Bounding an observable with 2-RDM conditions: 8 electrons in 7 orbitals of morpholine with its C5–H14 bond stretched to 2.50 Å

Morpholine (C₄H₉NO, SMILES C1COCCN1, with its heavy atoms numbered from the left), with its C5–H14 bond stretched from 1.09 to 2.50 Å. Bond lengths in Å: C4–C5 1.53; C5–N 1.45. We keep 8 electrons in 7 localized RHF/6-31G* orbitals, and freeze the other 40. Filled in the mean field: 1 = σ(C5–N), 2 = σ(C4–C5), 3 = sp(N), 4 = σ(C5–H14). Empty: 5 = σ*(C5–H14), 6 = σ*(C4–C5), 7 = σ*(C5–N).

H = Σ h_pq E_pq + ½ Σ (pq|rs)(E_pq E_rs − δ_qr E_ps), where E_pq = a_p†a_q + b_p†b_q, and a and b annihilate up and down electrons. Our bounds are for this finite model, defined by these rounded integrals, with h_pq = h_qp, (pq|rs) = (qp|rs) = (rs|pq) and all others zero. Repulsion integrals under 15 were replaced by their mean field. All energies are in millihartree.
h11 = −3978, h22 = −3369, h33 = −3135, h44 = −2299, h55 = −2555, h66 = −2402, h77 = −2983, h12 = −129, h13 = −87, h14 = −24, h16 = 53, h17 = 18, h23 = 93, h24 = −13, h25 = −16, h26 = 338, h27 = −121, h34 = −27, h35 = 36, h36 = −10, h37 = 109, h45 = −581, h46 = 56, h47 = −95, h56 = −16, h57 = 16, h67 = 42
(11|11) = 759, (11|22) = 396, (11|33) = 519, (11|44) = 283, (11|55) = 378, (11|66) = 392, (11|77) = 677, (22|22) = 716, (22|33) = 254, (22|44) = 295, (22|55) = 379, (22|66) = 631, (22|77) = 423, (33|33) = 704, (33|44) = 211, (33|55) = 261, (33|66) = 256, (33|77) = 505, (44|44) = 414, (44|55) = 409, (44|66) = 284, (44|77) = 292, (55|55) = 465, (55|66) = 367, (55|77) = 394, (66|66) = 610, (66|77) = 417, (77|77) = 662
(13|13) = 36, (15|15) = 17, (17|17) = 168, (24|24) = 16, (25|25) = 24, (26|26) = 151, (27|27) = 21, (37|37) = 30, (45|45) = 161, (56|56) = 22, (57|57) = 24, (67|67) = 23
(11|12) = 17, (11|17) = −42, (11|23) = −19, (11|26) = −87, (11|27) = 36, (11|35) = −16, (11|37) = −32, (11|45) = 126, (11|47) = 27, (11|56) = 33, (11|67) = −15, (22|13) = −20, (22|16) = −26, (22|17) = 89, (22|24) = −17, (22|25) = −18, (22|35) = 15, (22|36) = 24, (22|37) = −23, (22|45) = 130, (22|46) = −38, (22|57) = −26, (33|13) = 35, (33|17) = −134, (33|26) = −35, (33|27) = 24, (33|35) = −54, (33|36) = −38, (33|45) = 61, (33|47) = 21, (33|56) = 21, (44|17) = 45, (44|24) = 17, (44|25) = 17, (44|26) = −47, (44|35) = 18, (44|45) = −34, (44|56) = −15, (55|17) = 72, (55|24) = 15, (55|26) = −84, (55|35) = 19, (55|37) = −16, (55|45) = 37, (66|16) = −20, (66|17) = 86, (66|24) = −15, (66|36) = 23, (66|37) = −21, (66|45) = 123, (66|46) = −33, (66|57) = −20, (77|17) = −23, (77|26) = −99, (77|27) = 25, (77|35) = −15, (77|37) = −25, (77|45) = 134, (77|47) = 21, (77|56) = 30
(13|37) = −25, (15|57) = 17, (17|26) = −37, (17|35) = 27, (17|36) = 20, (17|45) = 40, (24|25) = 18, (24|26) = −19, (25|56) = −20, (26|45) = −44, (27|67) = −19, (34|45) = 16, (45|46) = −17, (45|56) = 16

We want two-sided bounds on A = S4·S5, the spin correlation of σ(C5–H14) and σ*(C5–H14), in the lowest singlet. Which conditions matter for it? The variational 2-RDM (two-electron reduced density matrix) lower bound, or bootstrap, is a semidefinite program. Its unknowns are the one- and two-body moments (expectation values), and it minimizes ⟨H⟩ under conditions that the true state meets. The moments that it finds, the minimizer, need not be those of any state. They can be taken real, and averaged over spin rotations. We start with the sum rules ⟨N⟩ = 8, ⟨E_pq N⟩ = 8⟨E_pq⟩ and ⟨S²⟩ = 0, and with ⟨O†O⟩ ≥ 0 for every O that removes two electrons (the P condition), adds two (Q) or moves one (G). To bound A, we minimize ⟨A⟩ or ⟨−A⟩ instead, with the ceiling ⟨H⟩ ≤ −15340.52, which is just above the energy of multireference CISD (up to two electrons moved from 2222000 or 2220200). We build several such CI states with the help of the exact eigenvector, and pick one with a small error. At each step we try further conditions, going on to larger ones, up to a limit, if none gains much. We shortlist them by their results, and from that list keep the cheapest that narrows the range at least nine tenths as much as the best. Tables also give the gain in the energy bound.

For orbital 1, say, α1 = a1†a1, β1 = b1†b1, α1′ = 1 − α1, n1 = E11, m1 = 2 − n1, S1 is its spin, and z1 and d1 project on zero and double occupation. A configuration lists the number of electrons in each orbital. We compare with a trial state, here the lowest singlet eigenvector, at −15341.346. Its main configurations, with their weights rounded down, are 2222000 84.3%, 2220200 12.2%, 2221100 0.79%, 0222002 0.57%, 2022020 0.55%, 2220110 0.50%. Numbers are computed in floating point unless they are called proved. Proved bounds are rounded outwards. Unproved energies and gains can be off by 1 in their last digit, as we round them so that they add up. Working uses the printed numbers, an expectation value given without working uses the unrounded moments, and a 0 may be a small number rounded.

The trial state has ⟨A⟩ = −0.0075. Adding λA to H, made Hermitian, would change its energy by λ⟨A⟩ − ½χλ² to second order, with χ = 0.0268 per hartree. So actual states with a small extra energy g can shift ⟨A⟩ by about √(2χg). P, Q and G bound the energy by −15345.747, which is g = 5.227 below the ceiling, and that suggests a range of ±0.0167. Diagonalizing H + λA for all λ shows that actual singlet states within that g shift it by −0.0271 and +0.0082 at most.

Step 1. The range is −0.0347 to 0.0034, a width of 0.0381. We always look at the end that is further from the trial state's value. Here that is the lower end, the minimizer of ⟨A⟩. We show a few of the moments, rounded, in units of 10⁻⁴. We mostly pick ones that differ a lot from the trial state's, or that A or a test below depends on.
moment | meaning | trial state | minimizer
n5 | electrons in σ*(C5–H14) | 2705 | 3317
m2n6 | holes in σ(C4–C5) times electrons in σ*(C4–C5) | 287 | 352
S4·S5 | spin correlation of σ(C5–H14) and σ*(C5–H14) | −75 | −347
E54 | an electron from σ(C5–H14) to σ*(C5–H14) | 713 | 1529
E76² | a pair from σ*(C4–C5) to σ*(C5–N) | 14 | 39
E54m4 | an electron from σ(C5–H14) to σ*(C5–H14), times holes in σ(C5–H14) | −470 | −1097
E62E54 | electrons from σ(C4–C5) to σ*(C4–C5) and from σ(C5–H14) to σ*(C5–H14) | 606 | 774
Against the trial state, the minimizer changes the terms of H that move no electrons by +25.06. Among the others, it saves most on moving an electron from σ(C5–H14) to σ*(C5–H14) (−9.70).

In the first two steps we search separately for broken equations ⟨[H, E_pq]⟩ = 0, and may reserve a numbered test for one of them, even if other kinds of test promise more. To find the other numbered tests, we scan thousands of simple inequalities at the minimizer, and pick a few that it breaks, favouring short ones with a large estimated gain. For contrast, we sometimes add one that it meets.

(1) An eigenstate's energy doesn't change to first order when σ*(C5–H14) is rotated into σ(C5–H14), so ⟨[H, E45]⟩ = 0. We write out the commutator's largest terms, with the moments as plain numbers, and add the others last.
⟨[H, E45]⟩ = ⟨−494 E54 − 71 E54² + 317 E54m4 + 266 E54n5 + 35.5 m4n5 − 36 n5 − 33 m4 + …⟩ = −494(0.1529) − 71(−0.6568) + 317(−0.1097) + 266(−0.1057) + 35.5(0.6042) − 36(0.3317) − 33(0.3316) + 18.42 ≈ −74.81, which is impossible.

Erdahl's T1 condition is ⟨O†O + OO†⟩ ≥ 0 for any sum O of products of three annihilators. The three-body terms cancel.
(2) This tests the amplitude for moving a pair from σ(C5–N) to σ*(C5–N) with the T1 operators u = a2a6b6, v = a2a7b7 and w = a1b1a2, writing (u,v) for ⟨u†v + vu†⟩.
(u,u) = ⟨α2α6β6 + α2′α6′β6′⟩ = ⟨α2′ − α2′α6 − α2′β6 + α6β6⟩ = 97 − 94 − 82 + 78 = −1, which is already impossible
(v,v) = ⟨α2α7β7 + α2′α7′β7′⟩ = ⟨α2′ − α2′α7 − α2′β7 + α7β7⟩ = 97 − 36 − 32 + 89 = 118
(w,w) = ⟨α1β1α2 + α1′β1′α2′⟩ = ⟨1 − α1′ − β1′ − α2′ + α1′β1′ + α1′α2′ + β1′α2′⟩ = 10000 − 103 − 103 − 97 + 80 + 23 + 21 = 9821
(u,v) = ⟨a7†b7†b6a6⟩ = 19
(u,w) = ⟨a6†b6†b1a1⟩ = 52
(v,w) = ⟨a7†b7†b1a1⟩ = −835
For O = 20u − 8v − w, (O,O) = 400(−1) + 64(118) + 9821 − 320(19) − 40(52) + 16(−835) = −4547, which is impossible. The trial state gives 4717.

(3) X = n6 − m2, the electrons in σ(C4–C5) and σ*(C4–C5) less 2, takes integer values, so X² ≥ X.
⟨X⟩ = ⟨n6 − m2⟩ = 252 − 194 = 58
⟨X²⟩ = ⟨m2 + n6 + 2 z2 + 2 d6 − 2 m2n6⟩ = 194 + 252 + 2(83) + 2(78) − 2(352) = 64
⟨½X(X − 1)⟩ = ½(64) − ½(58) = 3, so it holds. The trial state gives 5.7.

T2 is like T1, but for products of a creator followed by two annihilators. Braces limit O to some orbitals. Three sets in braces give the orbitals for each of O's three factors. Doublet or quartet limits O to that spin. A triangle inequality says that the probabilities of an occupation pattern on three spin orbitals and of its opposite have a nonnegative sum. The Brillouin conditions are ⟨[H, E_pq]⟩ = 0, which holds in any eigenstate. The stability condition is ⟨[O†, [H, O]]⟩ ≥ 0 for every combination O of the E_pq, which keeps N and S and so can't lower the energy.
A condition's cost is its number of Lagrange multipliers: one for an equation or inequality, and r(r + 1)/2 for each spin block with r rows, which makes 3724 for P, Q and G.
To search for good orbitals for a type of condition, we estimate the gains of many choices for the end that we look at, solve with up to three of the most promising, and list the best for that end. Other candidates may just take the orbitals of a numbered test. In all we solve with 16 conditions, and list 9.
condition | cost | energy gain | least ⟨A⟩ | greatest ⟨A⟩ | width
(2) alone | 1 | 0.115 | −0.0344 | 0.0033 | 0.0377
(1) alone | 1 | 0.000 | −0.0230 | 0.0009 | 0.0239
Brillouin conditions | 21 | 0.000 | −0.0227 | 0.0005 | 0.0232
T2 on {1,2} | 39 | 0.000 | −0.0347 | 0.0034 | 0.0381
T1 on {2,4}{2,5,6}{4,5,6} | 181 | 0.470 | −0.0330 | 0.0024 | 0.0354
T1 on {2,4,5,6} | 220 | 0.521 | −0.0328 | 0.0024 | 0.0352
quartet T2 on {2,4,5,6} | 300 | 0.477 | −0.0330 | 0.0024 | 0.0354
all triangle inequalities | 728 | 0.019 | −0.0347 | 0.0031 | 0.0378
stability condition | 1225 | 0.000 | −0.0347 | 0.0034 | 0.0381
The Brillouin conditions close 0% of the energy gap, but 39% of the range. We keep (1) alone.

Step 2. We look at the lower end, the minimizer of ⟨A⟩.
moment | meaning | trial state | minimizer
n5 | electrons in σ*(C5–H14) | 2705 | 3215
m4n7 | holes in σ(C5–H14) times electrons in σ*(C5–N) | 71 | 214
S4·S5 | spin correlation of σ(C5–H14) and σ*(C5–H14) | −75 | −230
E54 | an electron from σ(C5–H14) to σ*(C5–H14) | 713 | 717
E54n7 | an electron from σ(C5–H14) to σ*(C5–H14), times electrons in σ*(C5–N) | 7 | −98
With K = n5 + n6 + n7 electrons excited, ⟨K(K − 1)⟩/⟨K⟩ would be 1 for double excitations alone. It is 1.04 in the trial state and 1.22 in the minimizer, whose excitations come in larger bunches.

(4) This tests the amplitude for moving an electron from σ(C5–H14) to σ*(C5–H14) with the T1 operators u = a1b4a7 and v = a1b5a7.
(u,u) = ⟨α1β4α7 + α1′β4′α7′⟩ = ⟨α7 + α1′β4′ − α1′α7 − β4′α7⟩ = 123 + 37 − 104 − 51 = 5
(v,v) = ⟨α1β5α7 + α1′β5′α7′⟩ = ⟨α1′ − α1′β5 − α1′α7 + β5α7⟩ = 108 − 46 − 104 + 61 = 19
(u,v) = ⟨−b5†b4α1′ + b5†b4α7⟩ = −1 + (−29) = −30
For O = u + v, (O,O) = 5 + 19 + 2(−30) = −36, which is impossible. The trial state gives 7.7.

T2′ extends T2 by letting each of its two squares add its own single annihilators, on any of the same orbitals, to O. We can ask that a few orbitals have a positive reduced density matrix, with only the electron numbers and spins that the other orbitals can complete. Its higher moments are new unknowns, shared with any other condition on those orbitals.
We solve with 12 conditions, and list 7.
condition | cost | energy gain | least ⟨A⟩ | greatest ⟨A⟩ | width
(4) alone | 1 | 0.000 | −0.0224 | 0.0009 | 0.0233
T1 on {1}{7}{4,5} | 13 | 0.000 | −0.0224 | 0.0009 | 0.0233
Brillouin conditions | 21 | 0.000 | −0.0227 | 0.0005 | 0.0232
density matrices of {1,5,7}, {2,4,5}, {3,4,5} and {4,5,6} | 420 | 0.522 | −0.0194 | −0.0002 | 0.0192
T2′ on {1,4,5}†{3,4}{5,6} | 673 | 0.000 | −0.0213 | 0.0008 | 0.0221
density matrix of {2,4,5,6} | 902 | 0.815 | −0.0193 | −0.0015 | 0.0178
doublet T1 on {1,2,4}{5,6,7}{1,2,4,5} | 903 | 0.556 | −0.0196 | 0.0000 | 0.0196
The Brillouin conditions close 0% of the energy gap, and 3% of the range. We keep the density matrix of {2,4,5,6}.

Step 3. We look at the lower end, the minimizer of ⟨A⟩.
moment | meaning | trial state | minimizer
n5 | electrons in σ*(C5–H14) | 2705 | 3166
n5n7 | electrons in σ*(C5–H14) times electrons in σ*(C5–N) | 75 | 236
S4·S5 | spin correlation of σ(C5–H14) and σ*(C5–H14) | −75 | −193
E54 | an electron from σ(C5–H14) to σ*(C5–H14) | 713 | 732
E54n7 | an electron from σ(C5–H14) to σ*(C5–H14), times electrons in σ*(C5–N) | 7 | −91

(5) This tests the amplitude for moving an electron from σ(C5–H14) to σ*(C5–H14) with the T2 operators u = b5†a1a7, v = b4†a1a7 and w = b7†a3a7.
(u,u) = ⟨α1β5′α7 + α1′β5α7′⟩ = ⟨α7 + α1′β5 − α1′α7 − β5α7⟩ = 121 + 47 − 102 − 61 = 5
(v,v) = ⟨α1β4′α7 + α1′β4α7′⟩ = ⟨α1′ − α1′β4′ − α1′α7 + β4′α7⟩ = 106 − 36 − 102 + 48 = 16
(w,w) = ⟨α3α7β7′ + α3′α7′β7⟩ = ⟨α7 − α3′α7 + α3′β7 − α7β7⟩ = 121 − 28 + 19 − 90 = 22
(u,v) = ⟨b5†b4α1′ − b5†b4α7⟩ = −5 − (−27) = 22
(u,w) = ⟨−a1†b7†b5a3⟩ = 10
(v,w) = ⟨−a1†b7†b4a3⟩ = −2
For O = 4u − 3v − w, (O,O) = 16(5) + 9(16) + 22 − 24(22) − 8(10) + 6(−2) = −374, which is impossible. The trial state gives 108.

We solve with 21 conditions, and list 10.
condition | cost | energy gain | least ⟨A⟩ | greatest ⟨A⟩ | width
(5) alone | 1 | 0.007 | −0.0187 | −0.0015 | 0.0172
Brillouin conditions | 21 | 0.010 | −0.0189 | −0.0020 | 0.0169
T2 on {4,5,7}†{7}{1,3} | 99 | 0.019 | −0.0187 | −0.0015 | 0.0172
T2 on {1,4,5,6}†{7}{1,5,7} | 246 | 0.133 | −0.0183 | −0.0015 | 0.0168
quartet T2 on {1,4,5,6,7}†{1,5,7}{4,5,7} | 465 | 0.356 | −0.0177 | −0.0018 | 0.0159
T2′ on {1,5,7} | 606 | 0.216 | −0.0188 | −0.0016 | 0.0172
density matrix of {1,4,5,7} | 902 | 0.540 | −0.0169 | −0.0020 | 0.0149
doublet T2 on {1,3,4,5,7}†{1,7}{4,5,7} | 1540 | 0.303 | −0.0180 | −0.0016 | 0.0164
T1 on {1,2,3,4,5,7} | 2695 | 0.936 | −0.0161 | −0.0021 | 0.0140
T2 on {1,4,5,6,7}†{1,4,7}{1,4,5,7} | 3315 | 0.516 | −0.0172 | −0.0018 | 0.0154
We keep T1 on {1,2,3,4,5,7}.

Step 4. We look at the lower end, the minimizer of ⟨A⟩.
moment | meaning | trial state | minimizer
m4 | holes in σ(C5–H14) | 2736 | 3098
n5 | electrons in σ*(C5–H14) | 2705 | 3084
S4·S5 | spin correlation of σ(C5–H14) and σ*(C5–H14) | −75 | −161
E54 | an electron from σ(C5–H14) to σ*(C5–H14) | 713 | 726
E54² | a pair from σ(C5–H14) to σ*(C5–H14) | −6542 | −6726

We solve with 16 conditions, and list 10.
condition | cost | energy gain | least ⟨A⟩ | greatest ⟨A⟩ | width
Brillouin conditions | 21 | 0.009 | −0.0158 | −0.0026 | 0.0132
quartet T2 on {1,2,6,7} | 300 | 0.123 | −0.0159 | −0.0021 | 0.0138
quartet T1 | 630 | 0.205 | −0.0157 | −0.0022 | 0.0135
density matrices of {1,2,3,6} and {1,2,6,7} | 1804 | 0.552 | −0.0149 | −0.0025 | 0.0124
T2 on {1,2,3,6,7}†{1,2}{5,6,7} | 2295 | 0.160 | −0.0157 | −0.0022 | 0.0135
T1 on {1,2,3,5,6,7} | 2695 | 0.475 | −0.0150 | −0.0025 | 0.0125
quartet T2 on {1,2,3,4,6,7}†{1,3,5,6,7}{2,3,5,6,7} | 4095 | 0.697 | −0.0145 | −0.0026 | 0.0119
T1 on {2,3,6,7}{1,2,3,6,7}{1,3,4,5,6,7} | 4381 | 0.582 | −0.0147 | −0.0026 | 0.0121
all of T1 | 6958 | 1.084 | −0.0139 | −0.0030 | 0.0109
T2′ on {1,2,4,5,6,7}†{1,2,6,7}{1,2,5,6,7} | 14076 | 0.646 | −0.0147 | −0.0026 | 0.0121
We keep all of T1.

Step 5. We look at the lower end, the minimizer of ⟨A⟩.
moment | meaning | trial state | minimizer
m4 | holes in σ(C5–H14) | 2736 | 3061
n5 | electrons in σ*(C5–H14) | 2705 | 3045
S4·S5 | spin correlation of σ(C5–H14) and σ*(C5–H14) | −75 | −139
E54 | an electron from σ(C5–H14) to σ*(C5–H14) | 713 | 736
E54² | a pair from σ(C5–H14) to σ*(C5–H14) | −6542 | −6738

We solve with 9 conditions, and list 5.
condition | cost | energy gain | least ⟨A⟩ | greatest ⟨A⟩ | width
Brillouin conditions | 21 | 0.000 | −0.0136 | −0.0035 | 0.0101
quartet T2 on {1,3,4,7}†{1,4,5,7}{3,4,5,7} | 820 | 0.026 | −0.0139 | −0.0031 | 0.0108
density matrix of {3,4,5,7} | 902 | 0.089 | −0.0136 | −0.0031 | 0.0105
T2 on {3,4,5,7}†{5}{1,3,4,6,7} | 1030 | 0.004 | −0.0139 | −0.0030 | 0.0109
quartet T2 on {1,3,4,5,6,7}†{1,3,4,5,6,7}{2,3,4,5,6,7} | 8001 | 0.238 | −0.0133 | −0.0033 | 0.0100
We keep quartet T2 on {1,3,4,5,6,7}†{1,3,4,5,6,7}{2,3,4,5,6,7}.

Step 6. We look at the lower end, the minimizer of ⟨A⟩.
moment | meaning | trial state | minimizer
m4 | holes in σ(C5–H14) | 2736 | 3053
n5 | electrons in σ*(C5–H14) | 2705 | 3033
S4·S5 | spin correlation of σ(C5–H14) and σ*(C5–H14) | −75 | −133
E54 | an electron from σ(C5–H14) to σ*(C5–H14) | 713 | 738
E54² | a pair from σ(C5–H14) to σ*(C5–H14) | −6542 | −6741

We solve with 10 conditions, and list 6.
condition | cost | energy gain | least ⟨A⟩ | greatest ⟨A⟩ | width
Brillouin conditions | 21 | 0.000 | −0.0130 | −0.0037 | 0.0093
all triangle inequalities | 728 | 0.000 | −0.0133 | −0.0033 | 0.0100
density matrix of {1,2,6,7} | 902 | 0.100 | −0.0131 | −0.0034 | 0.0097
quartet T2 on {1,2,5,6,7}†{1,3,6,7}{2,3,6,7} | 1275 | 0.005 | −0.0133 | −0.0033 | 0.0100
T2′ on {1,2,6,7} | 2928 | 0.003 | −0.0133 | −0.0033 | 0.0100
quartet T2 | 10878 | 0.091 | −0.0131 | −0.0034 | 0.0097
We keep the Brillouin conditions.

For comparison, we add whole conditions to P, Q and G in place of ours.
condition | cost | energy gap | width | width with the Brillouin conditions too
all of T1 | 6958 | 1.595 | 0.0235 | 0.0106
all of T2′ | 74781 | 0.119 | 0.0143 | 0.0055

For the conditions that we kept, the Lagrange multipliers write A and −A as constants plus terms with nonnegative expectation values (sum-of-squares certificates, too long to print). Rounding them and the trial state, checking in exact arithmetic and rounding the result outwards proves −0.0131 ≤ ⟨A⟩ ≤ −0.0037.